Raising a lower bound a few operators at a time: 8 electrons in 6 orbitals of acrylamide with its C2–C3 bond stretched to 2.70 Å

Acrylamide (C₃H₅NO, SMILES C=CC(N)=O, with its heavy atoms numbered from the left), with its C2–C3 bond stretched from 1.49 to 2.70 Å. It lies in the xy plane. Bond lengths in Å: C3–O 1.21. We keep 8 electrons in 6 atom-centred combinations of RHF/6-31G orbitals, and freeze the other 30. They are 1 = pz(C3), 2 = pz(O), 3 = pz(N), 4 = p(O), 5 = sp(C2→C3), 6 = sp(C3→C2).

Let a_p and b_p remove an up and a down electron from orbital p, and E_pq = a_p†a_q + b_p†b_q. Then H = Σ h_pq E_pq + ½ Σ (pq|rs) (E_pq E_rs − δ_qr E_ps) is defined by these rounded integrals, with h_pq = h_qp and (pq|rs) = (qp|rs) = (rs|pq). Any others are set to zero. That can drop small repulsion integrals, apart from their mean field, which we add to h. With that and the rounding, this H is only a model of the active space. Energies are in millihartree.
h11 = −2918, h22 = −3382, h33 = −2500, h44 = −3368, h55 = −1797, h66 = −2883, h12 = −127, h13 = −96, h23 = −13, h45 = −17, h46 = 138, h56 = −52
(11|11) = 651, (11|22) = 367, (11|33) = 333, (11|44) = 362, (11|55) = 233, (11|66) = 563, (22|22) = 814, (22|33) = 222, (22|44) = 707, (22|55) = 173, (22|66) = 321, (33|33) = 683, (33|44) = 230, (33|55) = 176, (33|66) = 299, (44|44) = 758, (44|55) = 178, (44|66) = 327, (55|55) = 591, (55|66) = 290, (66|66) = 669
(12|12) = 5, (13|13) = 4, (14|14) = 2, (15|15) = 2, (16|16) = 63, (24|24) = 39, (46|46) = 4, (56|56) = 7
(11|12) = −5, (11|13) = −9, (11|45) = 4, (11|46) = −6, (11|56) = −13, (22|12) = −13, (22|13) = −7, (22|23) = 8, (22|45) = −6, (22|46) = −9, (22|56) = −12, (33|12) = −5, (33|13) = −7, (33|23) = 10, (33|46) = 3, (33|56) = −7, (44|12) = −11, (44|13) = −6, (44|23) = 7, (44|45) = −7, (44|46) = −10, (44|56) = −12, (55|12) = −2, (55|13) = −2, (55|45) = −10, (55|46) = 6, (55|56) = −7, (66|12) = −8, (66|13) = −11, (66|45) = 3, (66|56) = −6
(12|46) = −2, (14|16) = 4, (15|16) = 2, (16|24) = −3, (16|26) = −4, (16|36) = −4

E₀ is the lowest energy of this finite-basis H for 8 electrons with total spin 0. ⟨H⟩ is linear in the moments γ_pq = ⟨E_pq⟩ and Γ(pq|rs) = ⟨E_pq E_rs⟩ − δ_qr γ_ps, the spin-free one- and two-electron reduced density matrices (RDMs). As H is real, we can take the state to be real, with γ_pq = γ_qp and Γ(pq|rs) = Γ(rs|pq) = Γ(qp|sr). Minimizing ⟨H⟩ over all values of the moments that meet a chosen set of necessary conditions is a semidefinite program, and gives a lower bound (the variational 2-RDM method, or bootstrap).

Our operators are the excitations E_pq, the triplet excitations M_pq = √6 b_p†a_q, the singlet pairs S_pq = b_q a_p + b_p a_q, the triplet pairs T_pq = √6 a_q a_p, the hole pairs S† and T†, and c_p = √2 a_p and c†. The square roots only clear fractions. Averaging a state over all directions of its spin leaves γ and Γ unchanged, so we always do so, for trial states too. Then γ and Γ determine the averages of our operators' products. Normal ordering gives
⟨E_pq†E_rs⟩ = δ_pr γ_qs + Γ(qp|rs)
⟨M_pq†M_rs⟩ = 3δ_pr γ_qs − Γ(qp|rs) − 2Γ(qs|rp)
⟨S_pq†S_rs⟩ = Γ(pr|qs) + Γ(ps|qr)
⟨c_p†c_q⟩ = γ_pq
For holes, replace γ_pq by 2δ_pq − γ_pq, and add 2δ_pq w_rs + 2δ_rs w_pq − δ_ps w_rq − δ_rq w_ps to each Γ(pq|rs), where w = δ − γ.

The N-representability conditions that we impose are:
- Sum rules, two for the number of electrons and one for the total spin: Σ γ_pp = 8, Σ_r Γ(pq|rr) = 7γ_pq and Σ_r Γ(pr|rq) = −2γ_pq.
- Box bounds: 0 ≤ γ_pp ≤ 2, 0 ≤ Γ(pp|qq) ≤ 4, and any other γ is within ±1 and Γ within ±2.
- ⟨A†A⟩ ≥ 0 for each single operator A above.
- The square O†O has ⟨O†O⟩ ≥ 0 for every real combination O of the operators in a chosen basis, so that their moment matrix ⟨A†B⟩ is positive semidefinite. It has a block for each type of operator, and the constant 1 counts as type E. Complete blocks give the P (S, T), Q (S†, T†) and G (E, M) conditions.

This H is small enough to diagonalize, so we do that first. To make a trial state, we take the main kets of the exact lowest state, and optimize and round their amplitudes. This trial state, which we don't normalize, gives an upper bound. In its kets, pq creates the singlet pair a_p†b_q† + a_q†b_p†, and pp creates a_p†b_p†.
ψ = 50|22 33 44 56⟩ + 46|12 33 44 56⟩ + 34|22 33 44 66⟩ + 32|22 33 45 66⟩ + 26|12 33 44 66⟩ + 23|13 22 44 56⟩ + 22|12 33 44 55⟩ + 22|22 33 44 55⟩ − 18|11 23 44 56⟩ + 16|11 33 44 56⟩ − 16|22 33 46 55⟩ + 15|12 33 45 66⟩ + 14|13 22 44 66⟩ + 14|13 22 45 66⟩ + 12|13 22 44 55⟩ − 11|11 23 44 55⟩ − 9|11 23 44 66⟩ + 9|11 33 44 55⟩ + 9|11 33 44 66⟩ − 9|12 33 46 55⟩ − 8|13 22 46 55⟩ − 6|11 23 45 66⟩ + 6|22 33 55 66⟩ + 5|11 22 44 56⟩ + 5|16 25 33 44⟩ + 4|11 23 46 55⟩ + 3|11 22 44 55⟩ + 3|11 22 44 66⟩ + 3|11 22 45 66⟩ + 3|11 33 45 66⟩ + 3|13 22 55 66⟩ − 2|11 33 46 55⟩ + 2|12 33 55 66⟩
Its energy is U ≈ −13793.675, and its correlation energy, counted from the determinant of its most occupied natural orbitals, is 83. The orbitals hold 0.76, 1.46, 1.78, 1.81, 1.01 and 1.19 electrons, each rounded separately. By the gap we mean U minus the lower bound, and by a gain or loss a rise or fall of the lower bound. We also solve with complete blocks beforehand, and use that bound and E₀ to judge our progress and decide when to stop.

We start with the operators that come nearest to annihilating ψ, those whose ⟨A†A⟩ in ψ is under 0.5 times its average over all states with this number and spin:
Block E: E11, E25, E32, E34, E35, E36, E41, E42, E43, E46, E61
Block M: M21, M31, M32, M34, M35, M36, M41, M42, M43, M44, M45, M46, M65
Block S: S11, S15, S16, S55
Block S†: S14†, S22†, S23†, S24†, S33†, S34†, S35†, S36†, S44†, S46†
Block T: T12, T15, T56
Block T†: T12†, T13†, T23†, T24†, T34†, T45†, T46†, T56†
Block c†: c3†, c4†
The bound is then −15043.

At each step we look for single operators or small groups that would rule out the current minimizer, and shortlist them, mainly by cheap estimates that use ψ. We try each candidate by solving again, and keep the one that raises the bound most per operator. Those that we show or work through are picked afterwards: the winner, and a sample that favours large gains and violations. Choices are made before rounding, and ties or very near ties are broken arbitrarily. Gains, losses and computed bounds follow from the rounded gaps, so a very small gain or loss shows as zero. Moments, matrix entries, weights and other diagnostics are each rounded from unrounded values, so they can disagree in the last digits, or show as zero when small. Numbers are computed in floating point unless they are called proved. Proved bounds are rounded outwards, and the windows between them come from the printed numbers, as do percentages. By the minimizer we mean the optimal moments, taken near their analytic centre if they aren't unique.

The dual solution is a certificate: it writes ⟨H⟩ as the bound plus nonnegative terms, such as weighted squares. A term's slack is its value in ψ, so the slacks add up to the gap and show where the bound, or ψ, falls short. In a tight certificate, an operator's square can therefore have a large weight only if the operator nearly annihilates ψ. A certificate's split into squares isn't unique, so squares that we quote in different places can come from different splits.

Step 1. The gap is 1249. We try 31 candidates, and show 9.
Slack in each block or other part of the certificate, leaving out any that rounds to zero: box bounds 899, single operators 248, E 22, M 31, S 1, S† 30, T† 18.
(a) The minimizer has γ13 = 1 (0.51 in ψ; coefficient −192 in ⟨H⟩, counting every term with this moment), γ33 = 1.98 (1.78 in ψ) and γ11 = 1.00. For O = c3† + 0.6 c1†,
⟨O†O⟩ = [2 − γ33] + 0.36[2 − γ11] − 1.2γ13 = 0.02 + 0.36 − 1.20 = −0.82, against 0.054 in ψ.
Adding c1† would constrain γ13, whose box-bound term has slack 116. It gains 145.
(b) The minimizer has Γ(56|66) = −2 (0.46 in ψ; coefficient −12 in ⟨H⟩), γ55 = 1.00, γ56 = 1, γ66 = 1.07, Γ(55|66) = 1.02, Γ(56|65) = 0.78 and Γ(66|66) = 0.15. For O = M65 − 0.9 M66,
⟨O†O⟩ = [3γ55 − 2Γ(55|66) − Γ(56|65)] + 0.81[3γ66 − 3Γ(66|66)] − 1.8[3γ56 − 3Γ(56|66)] = 0.18 + 2.24 − 16.20 = −13.78, against 0.5 in ψ.
Adding M66 would constrain γ56, Γ(13|66), Γ(46|66), Γ(12|66) and 2 more, whose box-bound terms have slack 56 + 22 + 16 + 13 + 10 = 117. It gains 39.
Gains from other candidates: E44 → 72; E44 and E45 → 136; M11 → 25; M64 → 124; S45 → 54; S46, S56 and S66 → 185; T45 → 51.
We keep c1†, which puts an electron into pz(C3). The operator c1† + 2.4 c3† puts an electron into the bonding combination of pz(C3) and pz(N), φ1 + 2.4φ3 (where φ_p is orbital p), which already holds 1.99 electrons. So its square averages to only 0.056 in ψ, against 1.2 for c1† alone. The new certificate has c1† in the square of c3† + 0.73 c1†, with weight 179.

In tables, O combines the new operators, and perhaps some already in the basis, so that its square has a negative average at the minimizer.

Step 2. The gap is 1104. We try 30 candidates, and show 8.
Terms with most slack, taking at most one from each block: 63(2 + Γ(16|16)) has 126; 165(1 + γ46) has 103.
The off-diagonal moments that lower the minimizer's energy most, relative to ψ, are γ46 = −1 (−0.37 in ψ; coefficient 276 in ⟨H⟩), Γ(16|16) = −2 (0.00 in ψ; coefficient 63 in ⟨H⟩) and γ12 = 1 (0.76 in ψ; coefficient −254 in ⟨H⟩).
The minimizer has Γ(11|12) = −1.97 (0.24 in ψ; coefficient −10 in ⟨H⟩) and Γ(11|13) = 2 (0.20 in ψ; coefficient −18 in ⟨H⟩). For A = M11, B = M21 and C = M31,
⟨A†A⟩ = 3γ11 − 3Γ(11|11) = 3
⟨A†B⟩ = −3Γ(11|12) = 5.90, ⟨B†B⟩ = 3γ11 − 2Γ(11|22) − Γ(12|21) = 0.17
⟨A†C⟩ = −3Γ(11|13) = −6, ⟨B†C⟩ = −2Γ(11|23) − Γ(12|31) = −0.09, ⟨C†C⟩ = 3γ11 − 2Γ(11|33) − Γ(13|31) = 0.18
So O = A − 0.8B + 0.8C has ⟨O†O⟩ = −16, against 2.0 in ψ.
Adding M11 would constrain Γ(11|56), Γ(11|13), Γ(11|45) and Γ(15|61), whose box-bound terms have slack 15 + 7 + 4 + 4 = 30. It gains 24.
Other candidates:
add | O | ⟨O†O⟩ | in ψ | gain
E62 | E61 − E62 | −4.4 | 0.31 | 22
M64 | M46 − 0.9 M64 | −9.1 | 2.4 | 103
M66 | M65 − 0.9 M66 | −14 | 0.5 | 47
S66 | S11 + 0.9 S66 | −6.7 | 1.3 | 125
S15† | S35† + 0.9 S15† | −7.6 | 0.18 | 30
T16 | T16 − 0.8 T15 | −4.2 | 0.60 | 19
T45 | T56 − 0.9 T45 | −3.8 | 0.54 | 35
We keep S66, which takes a singlet pair from sp(C3→C2).

Step 3. The gap is 979. We try 30 candidates, and show 8.
The minimizer has Γ(46|46) = −2 (0.02 in ψ; coefficient 4 in ⟨H⟩), γ44 = 1.52, γ66 = 1.34, Γ(44|66) = 2.04 and Γ(46|64) = −0.97. For O = M46 − M64,
⟨O†O⟩ = [3γ66 − 2Γ(44|66) − Γ(46|64)] + [3γ44 − 2Γ(44|66) − Γ(46|64)] + 6Γ(46|46) = 0.91 + 1.45 − 12.00 = −9.64, against 2.9 in ψ.
Adding M64 would constrain Γ(12|64), Γ(46|46) and γ45, whose box-bound terms have slack 9 + 8 + 8 = 25. It gains 105.
Other candidates:
add | O | ⟨O†O⟩ | in ψ | gain
E62 | E62 − 0.9 E61 | −4.6 | 0.32 | 28
M11 | M31 + 0.9 M11 | −8.6 | 0.51 | 29
M14, M15 | M15 − 0.9 M14 | −14 | 3.1 | 59
M55 | M55 − 0.8 M31 + 0.8 M45 | −15 | 1.6 | 84
S45 | S55 − 0.9 S45 | −6.5 | 0.72 | 54
S15† | S35† + 0.9 S15† | −7.4 | 0.18 | 30
c6† | c4† − 0.9 c6† | −0.78 | 0.18 | 36
We keep M64, which moves an electron from p(O) to sp(C3→C2) and flips its spin. The operator M64 − 2.1 M44 puts an electron into the combination of orbitals φ6 − 2.1φ4, which already holds 1.98 electrons. So its square averages to only 0.25 in ψ, against 2.3 for M64 alone. The new certificate has M64 in the square of M64 − 0.88 M44 − 0.07 M65 − 0.016 M46, with weight 43, and its cross terms with M64 supply all of the coefficient 4 of Γ(46|46) in ⟨H⟩.

Step 4. The gap is 874. We try 29 candidates, and show 10.
(a) The minimizer has Γ(25|62) = 2 (−0.55 in ψ; coefficient 0 in ⟨H⟩), γ55 = 1.00, γ56 = 1, γ66 = 1.29, Γ(25|52) = −0.76 and Γ(26|62) = −1.24. For O = E25 − E26,
⟨O†O⟩ = [γ55 + Γ(25|52)] + [γ66 + Γ(26|62)] − 2[γ56 + Γ(25|62)] = 0.24 + 0.05 − 6.00 = −5.71, against 0.15 in ψ.
Adding E26 would constrain γ56, Γ(16|26) and Γ(25|62), whose box-bound terms have slack 52 + 16 + 5 = 73. It gains 49.
(b) The minimizer has Γ(56|66) = −2 (0.46 in ψ; coefficient −12 in ⟨H⟩), Γ(55|66) = 1.28, Γ(56|65) = 0.23 and Γ(66|66) = 0.58. For O = M65 − 0.9 M66,
⟨O†O⟩ = [3γ55 − 2Γ(55|66) − Γ(56|65)] + 0.81[3γ66 − 3Γ(66|66)] − 1.8[3γ56 − 3Γ(56|66)] = 0.21 + 1.73 − 16.20 = −14.26, against 0.5 in ψ.
Adding M66 would constrain γ56, Γ(13|66), Γ(46|66), Γ(12|66) and 3 more, whose box-bound terms have slack 52 + 22 + 19 + 13 + 22 = 128. It gains 50.
(c) The minimizer has γ22 = 1.84, Γ(22|22) = 1.68 and Γ(22|56) = 2. For O = M22 + M65,
⟨O†O⟩ = [3γ22 − 3Γ(22|22)] + [3γ55 − 2Γ(55|66) − Γ(56|65)] − 2[Γ(22|56) + 2Γ(25|62)] = 0.48 + 0.21 − 12.00 = −11.31, against 2.1 in ψ.
Adding M22 would constrain γ12, Γ(12|22), Γ(22|45), Γ(24|62) and 3 more, whose box-bound terms have slack 69 + 22 + 14 + 11 + 17 = 133. It gains 88.
Gains from other candidates: E62 → 27; M51 → 39; M55 → 80; S45 → 47; S15† → 55; T16 → 15; c2† → 88.
We keep M22, which flips the spin in pz(O). The operator M22 − 1.6 M32 puts an electron into the combination of orbitals φ2 − 1.6φ3, which already holds 1.98 electrons. So its square averages to only 0.13 in ψ, against 1.5 for M22 alone. The new certificate has M22 in the square of M22 − 0.62 M32 + 0.26 M21 − 0.23 M44 + …, with weight 10, and its cross terms with M22 supply −16 of the coefficient −26 of Γ(12|22) in ⟨H⟩.

Step 5. The gap is 786. We try 30 candidates, and show 10.
Terms with most slack: 283(1 − γ12) has 68; 234(1 − γ56) has 56; the square of S55† with weight 107 has 50.
(a) The minimizer has Γ(45|55) = 2 (0.18 in ψ; coefficient −20 in ⟨H⟩) and Γ(55|56) = 2 (0.38 in ψ; coefficient −14 in ⟨H⟩). For A = M55, B = M45 and C = M65,
⟨A†A⟩ = 3γ55 − 3Γ(55|55) = 2.99
⟨A†B⟩ = −3Γ(45|55) = −6, ⟨B†B⟩ = 3γ55 − 2Γ(44|55) − Γ(45|54) = 0.55
⟨A†C⟩ = −3Γ(55|56) = −6, ⟨B†C⟩ = −Γ(45|56) − 2Γ(46|55) = −0.29, ⟨C†C⟩ = 3γ55 − 2Γ(55|66) − Γ(56|65) = 1.11
So O = A + 0.8B + 0.8C has ⟨O†O⟩ = −16, against 0.4 in ψ.
Adding M55 would constrain Γ(45|55), Γ(15|53), Γ(15|52), Γ(13|55) and Γ(55|56), whose box-bound terms have slack 21 + 14 + 10 + 5 + 3 = 53. It gains 76.
(b) The minimizer has Γ(56|66) = −1.49 (0.46 in ψ; coefficient −12 in ⟨H⟩), γ55 = 1.00, γ56 = 1, γ66 = 1.44, Γ(55|66) = 1.18, Γ(56|65) = −0.45 and Γ(66|66) = 0.88. For O = M65 − M66,
⟨O†O⟩ = [3γ55 − 2Γ(55|66) − Γ(56|65)] + [3γ66 − 3Γ(66|66)] − 2[3γ56 − 3Γ(56|66)] = 1.09 + 1.68 − 14.94 = −12.17, against 0.7 in ψ.
Adding M66 would constrain γ56, Γ(13|66), Γ(12|66) and Γ(16|62), whose box-bound terms have slack 56 + 22 + 13 + 5 = 96. It gains 23.
Gains from other candidates: E16, E26 and E51 → 71; E26 → 24; M14 → 17; S14 → 28; S45 → 42; S15† → 69; T16† and T26† → 17; c2† → 70.
We keep M55, which flips the spin in sp(C2→C3).

Step 6. The gap is 710. We try 31 candidates, and show 10.
(a) The minimizer has Γ(14|16) = −2 (0.00 in ψ; coefficient 8 in ⟨H⟩), γ11 = 1.06, γ66 = 1.35, Γ(11|44) = 1.44, Γ(11|66) = 0.83, Γ(14|41) = 0.29 and Γ(16|61) = −0.41. For O = M41 − 0.8 M16,
⟨O†O⟩ = [3γ11 − 2Γ(11|44) − Γ(14|41)] + 0.64[3γ66 − 2Γ(11|66) − Γ(16|61)] + 4.8Γ(14|16) = 0.01 + 1.79 − 9.60 = −7.80, against 1.7 in ψ.
Adding M16 would constrain Γ(13|66), Γ(14|16), Γ(16|24) and Γ(14|26), whose box-bound terms have slack 19 + 16 + 11 + 1 = 47. It gains 39.
(b) The minimizer has γ12 = 1 (0.76 in ψ; coefficient −254 in ⟨H⟩) and γ22 = 1.69 (1.46 in ψ). For O = c2† + 0.7 c1†,
⟨O†O⟩ = [2 − γ22] + 0.49[2 − γ11] − 1.4γ12 = 0.31 + 0.46 − 1.40 = −0.63, against 0.083 in ψ.
Adding c2† would constrain γ12, whose box-bound term has slack 71. It gains 68.
(c) The minimizer has Γ(11|11) = 0.23, Γ(44|66) = 1.78 and Γ(46|64) = −1.10. For O = S11 + S46,
⟨O†O⟩ = 2Γ(11|11) + [Γ(44|66) + Γ(46|64)] + 4Γ(14|16) = 0.46 + 0.68 − 8.00 = −6.86, against 1.5 in ψ.
Adding S46 would constrain Γ(14|16), whose box-bound term has slack 16. It gains 18.
Gains from other candidates: E16 and E26 → 44; E24 → 14; M11 → 23; M12 → 36; M14 → 21; S11† → 38; T16† → 8.
We keep c2†, which puts an electron into pz(O). The operator c2† + 0.6 c1† puts an electron into the bonding combination of pz(O) and pz(C3), φ2 + 0.6φ1, which already holds 1.95 electrons. So its square averages to only 0.073 in ψ, against 0.54 for c2† alone. The new certificate has c2† in the square of c1† + 0.69 c2† + 0.58 c3†, with weight 231.

Step 7. The gap is 642. We try 30 candidates, and show 10.
(a) The minimizer has Γ(12|12) = −2 (0.17 in ψ; coefficient 5 in ⟨H⟩) and Γ(13|13) = −2 (0.06 in ψ; coefficient 4 in ⟨H⟩). For A = S11†, B = S22† and C = S33†,
⟨A†A⟩ = 4 − 4γ11 + 2Γ(11|11) = 0.42
⟨A†B⟩ = 2Γ(12|12) = −4, ⟨B†B⟩ = 4 − 4γ22 + 2Γ(22|22) = 0
⟨A†C⟩ = 2Γ(13|13) = −4, ⟨B†C⟩ = 2Γ(23|23) = 0, ⟨C†C⟩ = 4 − 4γ33 + 2Γ(33|33) = 0
So O = A + 0.7B + 0.7C has ⟨O†O⟩ = −11, against 2.1 in ψ.
Adding S11† gains 37.
(b) The minimizer has Γ(16|26) = 2 (0.00 in ψ; coefficient −8 in ⟨H⟩), γ11 = 1.00, γ66 = 1.54, Γ(16|61) = −0.54 and Γ(26|62) = −1.03. For O = E26 − E61,
⟨O†O⟩ = [γ66 + Γ(26|62)] + [γ11 + Γ(16|61)] − 2Γ(16|26) = 0.51 + 0.46 − 4.00 = −3.03, against 0.63 in ψ.
Adding E26 gains 20.
(c) The minimizer has Γ(14|16) = −2 (0.00 in ψ; coefficient 8 in ⟨H⟩), Γ(11|44) = 1.74, Γ(11|66) = 1.09 and Γ(14|41) = −0.49. For O = M41 − 0.8 M16,
⟨O†O⟩ = [3γ11 − 2Γ(11|44) − Γ(14|41)] + 0.64[3γ66 − 2Γ(11|66) − Γ(16|61)] + 4.8Γ(14|16) = 0.01 + 1.91 − 9.60 = −7.68, against 1.7 in ψ.
Adding M16 gains 39.
Gains from other candidates: E15 → 11; E55 → 24; M12 → 28; M33 → 9; S13 → 6; S26 → 12; S46 → 17.
We keep M16, which moves an electron from sp(C3→C2) to pz(C3) and flips its spin. The operator M16 + 2.4 M36 puts an electron into the bonding combination of pz(C3) and pz(N), φ1 + 2.4φ3, which already holds 1.99 electrons. So its square averages to only 0.091 in ψ, against 2.3 for M16 alone. The new certificate has M16 in the square of M36 + 0.38 M16 − 0.36 M41 + 0.27 M42 + …, with weight 10, and its cross terms with M16 supply −7.3 of the coefficient −8 of Γ(16|63) in ⟨H⟩.

Step 8. The gap is 603. We try 33 candidates, and show 4.
Slack by part: box bounds 209, single operators 227, E 7, M 42, S 31, S† 29, T† 17, c† 41.
Off the diagonal, the energy is lowered most by γ12 = 0.93 (0.76 in ψ; coefficient −254 in ⟨H⟩), Γ(11|56) = 2 (0.60 in ψ; coefficient −26 in ⟨H⟩) and Γ(11|13) = 2 (0.20 in ψ; coefficient −18 in ⟨H⟩).
Gains from some candidates: M11 → 22; M52 → 28; M62 → 23; S11† → 22.
A larger group can help where its members can't. So when progress is slow, we may also add many of a block's operators at once, and repeatedly drop those that the certificate needs least. Of the groups along the way that are small enough for one step (never over 14) and keep over 15% of the gain that the pruning starts with, we take the one that gains most per operator. Blocks that are hardly violated or lack fewer than four operators are left out. A dash means that the operators added gain too little to be worth pruning, or that pruning left no such group.
block | lowest eigenvalue if complete | missing operators | gain from all | group left by pruning | its gain | per operator
E | −7.3 | 26 | 549 | 1, E21, E55, E56, E65, E66 | 277 | 46
M | −12 | 19 | 447 | M12, M25, M26, M52, M62 | 181 | 36
S | −8.7 | 16 | 204 | S12, S22 | 46 | 23
S† | −10 | 11 | 325 | S11†, S12†, S13†, S15†, S16†, S25†, S26†, S55†, S56†, S66† | 309 | 31
T | −5.8 | 12 | 141 | T14, T16, T24, T25, T26, T34, T35, T36, T45, T46 | 140 | 14
T† | −5.6 | 7 | 211 | T14†, T15†, T16†, T25†, T26†, T35†, T36† | 211 | 30
c | −0.29 | 6 | 20 | – | – | –
We keep the constant, E21, E55, E56, E65 and E66.

Step 9. The gap is 326. We try 30 candidates, and show 12.
Slack by part: box bounds 102, single operators 30, E 91, M 33, S 22, S† 12, T† 14, c† 22.
Terms with most slack: the square of E55 + 0.86 E66 − 0.53 E32 − 3.14 + … with weight 101 has 40; 20(2 − Γ(22|45)) has 29.
(a) The minimizer has Γ(13|55) = −1.96 (0.52 in ψ; coefficient −4 in ⟨H⟩). For A = S35† and B = S15†,
⟨A†A⟩ = 2 − γ33 − γ55 + Γ(33|55) + Γ(35|53) = 0.08
⟨A†B⟩ = −γ13 + Γ(13|55) + Γ(15|53) = −1.99, ⟨B†B⟩ = 2 − γ11 − γ55 + Γ(11|55) + Γ(15|51) = 1.05
So O = A + 0.8B has ⟨O†O⟩ = −2.4, against 0.12 in ψ.
Adding S15† gains 22.
(b) The minimizer has Γ(22|46) = 0.04 (−0.59 in ψ; coefficient −18 in ⟨H⟩), Γ(22|66) = 2.13 (1.79 in ψ), Γ(22|22) = 0.55 (0.98 in ψ), γ22 = 1.27, γ66 = 1.27, Γ(46|64) = −0.86, Γ(46|66) = −0.50 and Γ(66|66) = 0.54. For O = E66 − 0.9 E22 + 0.6 E46,
⟨O†O⟩ = [γ66 + Γ(66|66)] + 0.81[γ22 + Γ(22|22)] + 0.36[γ66 + Γ(46|64)] − 1.8Γ(22|66) + 1.2Γ(46|66) − 1.08Γ(22|46) = 1.81 + 1.47 + 0.15 − 3.83 − 0.60 − 0.04 = −1.04, against 0.84 in ψ.
Adding E22 gains 38.
(c) The minimizer has Γ(16|26) = 2 (0.00 in ψ; coefficient −8 in ⟨H⟩), Γ(11|22) = 0.88 and Γ(12|21) = 0.02. For O = S12 − S66,
⟨O†O⟩ = [Γ(11|22) + Γ(12|21)] + 2Γ(66|66) − 4Γ(16|26) = 0.90 + 1.08 − 8.00 = −6.02, against 2.1 in ψ.
Adding S12 gains 22.
Gains from other candidates: E12 → 30; E31 → 32; M52 → 22; M62 → 25; S13 → 9; S11† → 22; S16† → 23; T15† and T35† → 17; T26† → 31.
We keep E22, which counts the electrons in pz(O). The new certificate has E22 in the square of E22 − 0.93 E66 − 0.25 E21 + 0.92 + …, with weight 40, and its cross terms with E22 supply −20 of the coefficient −26 of Γ(12|22) in ⟨H⟩.

Step 10. The gap is 287.5. We try 29 candidates, and show 11.
(a) The minimizer has Γ(12|12) = −2 (0.17 in ψ; coefficient 5 in ⟨H⟩), γ11 = 0.96, γ22 = 1.37, γ66 = 1.26, Γ(12|21) = 0.06, Γ(12|66) = 1.19 and Γ(66|66) = 0.58. For O = E21 + 0.9 E12 − 0.7 E66,
⟨O†O⟩ = [γ11 + Γ(12|21)] + 0.81[γ22 + Γ(12|21)] + 0.49[γ66 + Γ(66|66)] + 1.8Γ(12|12) − 2.66Γ(12|66) = 1.02 + 1.16 + 0.90 − 3.60 − 3.17 = −3.69, against 1.1 in ψ.
Adding E12 gains 42.7.
(b) The minimizer has Γ(16|26) = 2 (0.00 in ψ; coefficient −8 in ⟨H⟩) and Γ(11|22) = 1.22. For O = S12 − S66,
⟨O†O⟩ = [Γ(11|22) + Γ(12|21)] + 2Γ(66|66) − 4Γ(16|26) = 1.28 + 1.16 − 8.00 = −5.56, against 2.1 in ψ.
Adding S12 gains 20.1.
(c) For O = M21 − 0.9 M12,
⟨O†O⟩ = [3γ11 − 2Γ(11|22) − Γ(12|21)] + 0.81[3γ22 − 2Γ(11|22) − Γ(12|21)] + 5.4Γ(12|12) = 0.38 + 1.30 − 10.80 = −9.12, against 3.3 in ψ.
Adding M12 gains 13.6.
Gains from other candidates: E31 → 25.7; E45 → 40.8; M51 → 19.0; M66 → 15.7; S13 → 8.1; S56 → 19.0; S11† → 22.0; T26† → 16.7.
We keep E12, which moves an electron from pz(O) to pz(C3). The new certificate has E12 in the square of E22 + 0.68 E12 − 0.38 E11 − 0.58 + …, with weight 54, and its cross terms with E12 supply −70 of the coefficient −254 of γ12 in ⟨H⟩.

Step 11. The gap is 244.8. We try 29 candidates, and show 11.
(a) The minimizer has Γ(16|26) = 2 (0.00 in ψ; coefficient −8 in ⟨H⟩), γ22 = 1.37, γ66 = 1.22, Γ(11|66) = 1.24, Γ(16|61) = −0.97, Γ(22|66) = 1.74 and Γ(26|62) = −0.64. For O = M62 + 0.9 M16,
⟨O†O⟩ = [3γ22 − 2Γ(22|66) − Γ(26|62)] + 0.81[3γ66 − 2Γ(11|66) − Γ(16|61)] − 5.4Γ(16|26) = 1.27 + 1.74 − 10.80 = −7.79, against 3.6 in ψ.
Adding M62 gains 13.3.
(b) The minimizer has Γ(11|45) = −1.30 (0.23 in ψ; coefficient 8 in ⟨H⟩), Γ(22|45) = 2 (0.57 in ψ; coefficient −12 in ⟨H⟩), γ11 = 1.00, γ55 = 1.15, Γ(11|11) = 0.29, Γ(11|22) = 1.30, Γ(22|22) = 0.77 and Γ(45|54) = −0.96. For O = E45 + 0.7 E11 − 0.7 E22,
⟨O†O⟩ = [γ55 + Γ(45|54)] + 0.49[γ11 + Γ(11|11)] + 0.49[γ22 + Γ(22|22)] + 1.4Γ(11|45) − 1.4Γ(22|45) − 0.98Γ(11|22) = 0.19 + 0.63 + 1.05 − 1.82 − 2.80 − 1.27 = −4.02, against 0.68 in ψ.
Adding E45 gains 39.1.
(c) The minimizer has Γ(13|13) = −2 (0.06 in ψ; coefficient 4 in ⟨H⟩), γ33 = 1.66 and Γ(33|33) = 1.33. For O = S33† + 0.9 S11†,
⟨O†O⟩ = [4 − 4γ33 + 2Γ(33|33)] + 0.81[4 − 4γ11 + 2Γ(11|11)] + 3.6Γ(13|13) = 0.02 + 0.47 − 7.20 = −6.71, against 1.4 in ψ.
Adding S11† gains 14.6.
Gains from other candidates: E13 → 27.5; E15 → 13.0; E26 → 17.5; M11 → 17.7; M14 → 9.9; M51 → 16.4; S12 → 19.2; T26† → 12.6.
We keep E45, which moves an electron from sp(C2→C3) to p(O).

Step 12. The gap is 205.7. We try 30 candidates, and show 12.
Terms with most slack: the square of E66 + 0.87 E55 − 0.87 E22 − 2.07 + … with weight 39 has 22; the square of S11 + 0.84 S66 + 0.03 S55 with weight 19 has 22.
(a) The minimizer has Γ(13|13) = −2 (0.06 in ψ; coefficient 4 in ⟨H⟩), γ11 = 0.98, γ33 = 1.67, Γ(11|11) = 0.36 and Γ(33|33) = 1.35. For O = S33† + 0.9 S11†,
⟨O†O⟩ = [4 − 4γ33 + 2Γ(33|33)] + 0.81[4 − 4γ11 + 2Γ(11|11)] + 3.6Γ(13|13) = 0.02 + 0.65 − 7.20 = −6.53, against 1.4 in ψ.
Adding S11† gains 13.3.
(b) The minimizer has Γ(13|55) = −1.71 (0.52 in ψ; coefficient −4 in ⟨H⟩), Γ(11|13) = 2 (0.20 in ψ; coefficient −18 in ⟨H⟩), γ55 = 1.15, Γ(11|55) = 1.21, Γ(13|31) = −0.74 and Γ(55|55) = 0.34. For O = E31 − 0.8 E11 + 0.7 E55,
⟨O†O⟩ = [γ11 + Γ(13|31)] + 0.64[γ11 + Γ(11|11)] + 0.49[γ55 + Γ(55|55)] − 1.6Γ(11|13) + 1.4Γ(13|55) − 1.12Γ(11|55) = 0.24 + 0.86 + 0.73 − 3.20 − 2.39 − 1.36 = −5.12, against 1.1 in ψ.
Adding E31 gains 27.1.
(c) The minimizer has Γ(15|16) = −2 (0.00 in ψ; coefficient 4 in ⟨H⟩), γ66 = 1.26, Γ(11|66) = 1.24, Γ(15|51) = −0.21 and Γ(16|61) = −0.92. For O = M51 − 0.9 M16,
⟨O†O⟩ = [3γ11 − 2Γ(11|55) − Γ(15|51)] + 0.81[3γ66 − 2Γ(11|66) − Γ(16|61)] + 5.4Γ(15|16) = 0.73 + 1.80 − 10.80 = −8.27, against 3.0 in ψ.
Adding M51 gains 7.0.
Gains from other candidates: E13 → 23.8; E26 → 22.9; E33 → 21.3; E44 → 21.3; E63 → 13.3; M11 → 20.0; M15 → 9.1; T26† → 17.6; T36† → 11.3.
We keep E31, which moves an electron from pz(C3) to pz(N). To see why E31 and E22 go together, note that E31|13 22 44 56⟩ = E22|22 33 44 56⟩. These kets have amplitudes 23 and 50 in ψ, so they cancel in E31 − 0.46 E22. Its square averages to 0.095 in ψ, against 0.36 for E31 alone. The new certificate has E31 in the square of E31 − 0.51 E22 − 0.24 E21 + 0.15 + …, with weight 44.

Steps 13 to 27, showing only what we keep:
step | gap | add | O | ⟨O†O⟩ | in ψ | gain
13 | 178.6 | E33 | E31 + E33 − 0.9 E21 − 0.7 E22 − 0.6 E12 | −0.65 | 0.40 | 27.1
14 | 151.5 | E13 | E31 + 0.8 E13 | −1.8 | 1.4 | 20.4
15 | 131.1 | E26 | E61 − 0.9 E26 | −3.2 | 0.57 | 20.0
16 | 111.1 | S56 | S11 + 0.9 S56 | −5.5 | 1.5 | 21.3
17 | 89.8 | M12 | M21 − M22 − 0.9 M12 | −1.1 | 0.60 | 12.8
18 | 77.0 | E16 | E35 + 0.7 E16 | −0.48 | 0.19 | 7.1
19 | 69.9 | S13 | S11 − 0.7 S13 + 0.7 S66 | −0.69 | 0.76 | 7.9
20 | 62.0 | E14 | E41 + 0.8 E14 | −2.5 | 0.76 | 6.2
21 | 55.8 | T26† | T24† − 0.5 T26† | −0.18 | 0.020 | 3.9
22 | 51.9 | M23 | M21 − 0.7 M46 − 0.5 M23 − 0.4 M22 − 0.2 M55 | −0.17 | 0.065 | 4.3
23 | 47.6 | E23 | E45 − 0.9 E23 − 0.6 E13 − 0.5 E65 | −0.24 | 0.12 | 4.4
24 | 43.2 | E15 | E25 + 0.4 E15 − 0.3 E26 | −0.081 | 0.019 | 4.1
25 | 39.1 | E62 | E61 − 0.9 E62 − 0.8 E41 + 0.8 E42 + 0.5 E16 | −0.38 | 0.28 | 2.7
26 | 36.4 | S12 | S11 + 0.5 S66 − 0.4 S12 − 0.4 S13 | −0.19 | 0.31 | 2.2
27 | 34.2 | E64 | E66 − 0.6 E21 − 0.5 E11 + 0.5 E56 + 0.4 E64 − 0.3 E33 | −0.070 | 0.11 | 2.3

With 32 operators added, the bound is −13825.6 and the gap is 31.9. We stop here to keep the program small.

If a square averages to −v at the minimizer, forcing it up to zero should raise the bound by about kv²/2, where k is its stiffness. A new operator often gains more than that, since it allows other squares too. One extra solve gives the stiffness of every square: 1/k = gᵀ(∇²Φ)⁻¹g, where g is the gradient of that average with respect to the independent moments, and Φ = −μ Σ log det is the interior-point solver's barrier, summed over the blocks and scalar inequalities, at the central path's point with μ = gap/200. These estimates can be a poor guide, so we leave them out at steps where box bounds account for much of the gap.

To judge what completing one block would gain, we can add up kv²/2 over the negative eigenvectors that it would have at the last minimizer:
block | lowest eigenvalue | Σ kv²/2 | gain
E | −0.11 | 0.1 | 7.0
M | −0.54 | 0.6 | 11.1
S | −0.24 | 0.9 | 6.2
S† | −0.57 | 0.8 | 15.7
T | 0.031 | 0 | 0.0
T† | −0.11 | 0.8 | 3.5
Completing every block, which gives all of P, Q and G, would leave a gap of 6.04. Adding the T1 and T2 conditions as well, ⟨O†O + OO†⟩ ≥ 0 for every cubic O, would leave 2.126.

To see which of the first 18 choices still matter, we take each out of the final basis in turn:
operators | gain when added | loss if removed now
c1† | 145 | 0.0
S66 | 125 | 16.5
M64 | 105 | 1.1
M22 | 88 | 10.0
M55 | 76 | 3.5
c2† | 68 | 0.0
M16 | 39 | 0.1
1, E21, E55, E56, E65, E66 | 277 | 324
E22 | 38 | 6.5
E12 | 42.7 | 15.9
E45 | 39.1 | 26.3
E31 | 27.1 | 15.0
E33 | 27.1 | 10.0
E13 | 20.4 | 10.3
E26 | 20.0 | 2.9
S56 | 21.3 | 13.9
M12 | 12.8 | 6.2
E16 | 7.1 | 11.8

The sum-of-squares certificate for the conditions that we chose, rounded to rational numbers and verified in exact arithmetic, proves E₀ ≥ −13825.7. These are some of its main squares:
weight | operator | slack
265 | E55 + 0.37 E33 + 0.25 E65 − 2.02 + … | 3.1
201 | E66 + 0.71 E11 + 0.38 E33 − 2.31 + … | 3.3
59 | E11 + 0.49 E31 + 0.47 E21 − 2.35 + … | 1.3
31 | E22 − 0.75 E46 − 0.61 E21 − 1.61 + … | 1.9
24 | M21 − 0.84 M22 − 0.46 M12 − 0.46 M23 + … | 0.6
20 | S55 − 0.83 S56 + 0.57 S66 + … | 2.0
Note that M22|12 33 44 56⟩ = −M12|22 33 44 56⟩. These kets have amplitudes 46 and 50 in ψ, so they cancel in M22 + 0.92 M12. Its square averages to 0.17 in ψ, against 1.5 for M22 alone.

With the trial state, we have proved −13825.7 ≤ E₀ ≤ −13793.6, a window of 32.1, or 39% of ψ's correlation energy. Our earlier diagonalization gave E₀ ≈ −13795.7, so the lower bound is off by 30.0 and the upper by 2.1.